Ground-state bootstrap of a loop of three Josephson junctions

Superconducting islands 1 and 2 and the ground, 0, are joined by the junctions 1–0 (area 0.5), 1–2 (flux phase π/2) and 2–0. A junction of the default area, 1, has capacitance C and Josephson energy 10, in units of e²/2C. H = 4nᵀc⁻¹n + V, where c is the capacitance matrix in units of C, nⱼ = −i ∂/∂φⱼ counts Cooper pairs, with no cut-off, and
  V = −5 cos φ₁ − 10 cos φ₂ + 10 sin(φ₁ − φ₂).
Bound the ground energy E₀ on both sides.

Bounds, including derived ones, are rounded outwards (lower ones down, upper ones up). Gaps and growth factors come from the printed numbers.

Here c = [1.5, −1; −1, 2], so the charging energy is 4n₁² + 4n₁n₂ + 3n₂². For an angle θ, write i[H, θ] = 2κm with [θ, m] = i, and V′ = i[m, V]. The stationarity of m sin tθ is the recursion 2κt⟨m cos tθ m⟩ = ⟨V′ sin tθ⟩ − ½κt³⟨cos tθ⟩. For instance, at t = 1:
  θ = φ₁: κ = 4, m = n₁ + 0.5n₂, V′ = 5 sin φ₁ + 5 sin φ₂ + 5 cos(φ₁ − φ₂)
    ⟨m cos θ m⟩ = (5 − 4⟨cos φ₁⟩ + 5⟨sin φ₂⟩ − 5⟨cos 2φ₁⟩ − 5⟨cos(φ₁ + φ₂)⟩ + 5⟨cos(φ₁ − φ₂)⟩ + 5⟨sin(2φ₁ − φ₂)⟩)/16
  θ = φ₁ − φ₂: κ = 3, m = (2n₁ − n₂)/3, V′ = (10 sin φ₁ − 10 sin φ₂ + 30 cos(φ₁ − φ₂))/3
    ⟨m cos θ m⟩ = (10⟨cos φ₁⟩ + 10⟨cos φ₂⟩ − 9⟨cos(φ₁ − φ₂)⟩ − 10⟨cos(2φ₁ − φ₂)⟩ − 10⟨cos(φ₁ − 2φ₂)⟩ + 30⟨sin(2φ₁ − 2φ₂)⟩)/36
  θ = φ₂: κ = 3, m = (2n₁ + 3n₂)/3, V′ = (10 sin φ₁ + 30 sin φ₂ − 10 cos(φ₁ − φ₂))/3
    ⟨m cos θ m⟩ = (30 − 10⟨sin φ₁⟩ − 9⟨cos φ₂⟩ − 10⟨cos(φ₁ + φ₂)⟩ + 10⟨cos(φ₁ − φ₂)⟩ − 30⟨cos 2φ₂⟩ + 10⟨sin(φ₁ − 2φ₂)⟩)/36

For a real periodic F, H is the local energy ε = (H exp F)/exp F plus a positive form in the operators ∂ⱼ − ∂ⱼF. Take
  F = 0.5 cos φ₁ + cos φ₂ − sin(φ₁ − φ₂)
  ∂₁F = −0.5 sin φ₁ − cos(φ₁ − φ₂)
  ∂₂F = −sin φ₂ + cos(φ₁ − φ₂)
  ε = −3.5 − 3 cos φ₁ + sin φ₁ − 7 cos φ₂ − sin φ₂ + 0.5 cos 2φ₁ + cos(φ₁ + φ₂) − cos(φ₁ − φ₂) + 7 sin(φ₁ − φ₂) + 1.5 cos 2φ₂ − sin(2φ₁ − φ₂) − sin(φ₁ − 2φ₂) − 1.5 cos(2φ₁ − 2φ₂)
A sum of squares proves ε ≥ −15.4, so E₀ ≥ −15.4. With more harmonics,
  F = 0.46 cos φ₁ + 1.33 cos φ₂ − 1.33 sin(φ₁ − φ₂) − 0.06 cos 2φ₂ + 0.03 sin(φ₁ − 2φ₂) + 0.06 cos(2φ₁ − 2φ₂)
  ε = −5.7767 − 3.16 cos φ₁ + 1.7977 sin φ₁ − 5.3716 cos φ₂ − 1.2236 sin φ₂ + 0.4376 cos 2φ₁ + 1.2236 cos(φ₁ + φ₂) − 0.1596 sin(φ₁ + φ₂) − 1.2236 cos(φ₁ − φ₂) + 5.3716 sin(φ₁ − φ₂) + 1.93335 cos 2φ₂ − 0.1596 cos(2φ₁ − φ₂) − 1.2236 sin(2φ₁ − φ₂) − 0.1104 cos(φ₁ + 2φ₂) − 1.5289 sin(φ₁ − 2φ₂) − 0.4788 cos 3φ₂ − 1.93335 cos(2φ₁ − 2φ₂) + 0.3192 sin(φ₁ − 3φ₂) + 0.0216 cos 4φ₂ + 0.1104 cos(3φ₁ − 2φ₂) + 0.3192 cos(2φ₁ − 3φ₂) − 0.0144 sin(φ₁ − 4φ₂) − 0.4788 sin(3φ₁ − 3φ₂) − 0.018 cos(2φ₁ − 4φ₂) + 0.0144 sin(3φ₁ − 4φ₂) + 0.0216 cos(4φ₁ − 4φ₂)
Now ε ≥ −14.8, so E₀ ≥ −14.8.

At level L, an operator O combines products of up to L of V's exponentials, and of up to L − 1 with one nⱼ. Every state has ⟨O†O⟩ ≥ 0, and the ground state is stationary and has ⟨O†[H, O]⟩ ≥ 0 too. The least and greatest ⟨H⟩ that they allow bound E₀, by exactly checked semidefinite duals. The gap is from the lower bound to the best trial energy, relative to the zero-point energy, E₀ − min V ≈ 7.89.

L | operators | lower, from ⟨O†O⟩ alone | lower | upper | gap | seconds
1 | 9 | −14.77 | −14.66 | none | 0.067 | 0.09
2 | 33 | −14.161 | −14.1379 | −12.83 | 8.6×10⁻⁴ | 2

Trial states give E₀ ≤ −12.45 (a product state) and E₀ ≤ −14.1311 (all |nⱼ| ≤ 15). With constraints left out at level 2:

restriction | lower | distance from the best trial energy grows by
no exponential multiplies an nⱼ | −14.24 | ×16
only multiples of one term's angle | −14.1410 | ×1.5
⟨O†[H, O]⟩ ≥ 0 only at level 1, stationarity kept | −14.159 | ×4.1
no product of two exponentials | −14.179 | ×7.0
no new operator uses φ₁ | −14.144 | ×1.9

The constraints bound other means too. The last two columns are uncertified.

mean of | certified at level 2, with ⟨H⟩ ≤ the trial energy | an optimum of ⟨O†O⟩ ≥ 0 at level 1 | product state
cos φ₁ | [0.4935, 0.4955] | 0.50 | 0.55
sin(φ₁ − φ₂) | [−0.7693, −0.7670] | −0.77 | −0.61
cos φ₂ | [0.7670, 0.7693] | 0.77 | 0.80
n₁² | [0.6787, 0.6878] | 0.57 | 0.52
n₁n₂ | [−0.4909, −0.4839] | −0.41 | 0 within 10⁻⁴
cos(φ₁ − φ₂) | [0.2827, 0.2839] | 0.28 | 0.28
n₂² | [0.9712, 0.9790] | 0.83 | 0.76

With a flux phase of 0 on junction 1–2 instead, level 2 and a trial state put E₀ in [−16.4886, −16.4815], lower by at least 2.34. With a flux phase of π on junction 1–2 instead, level 2 and a trial state put E₀ in [−9.709, −9.695], higher by at least 4.42. The harmonic approximation min V + ½Σω, with min V ≈ −22.018 and ω ≈ 8.03, 8.63, gives −13.688, which is provably too high.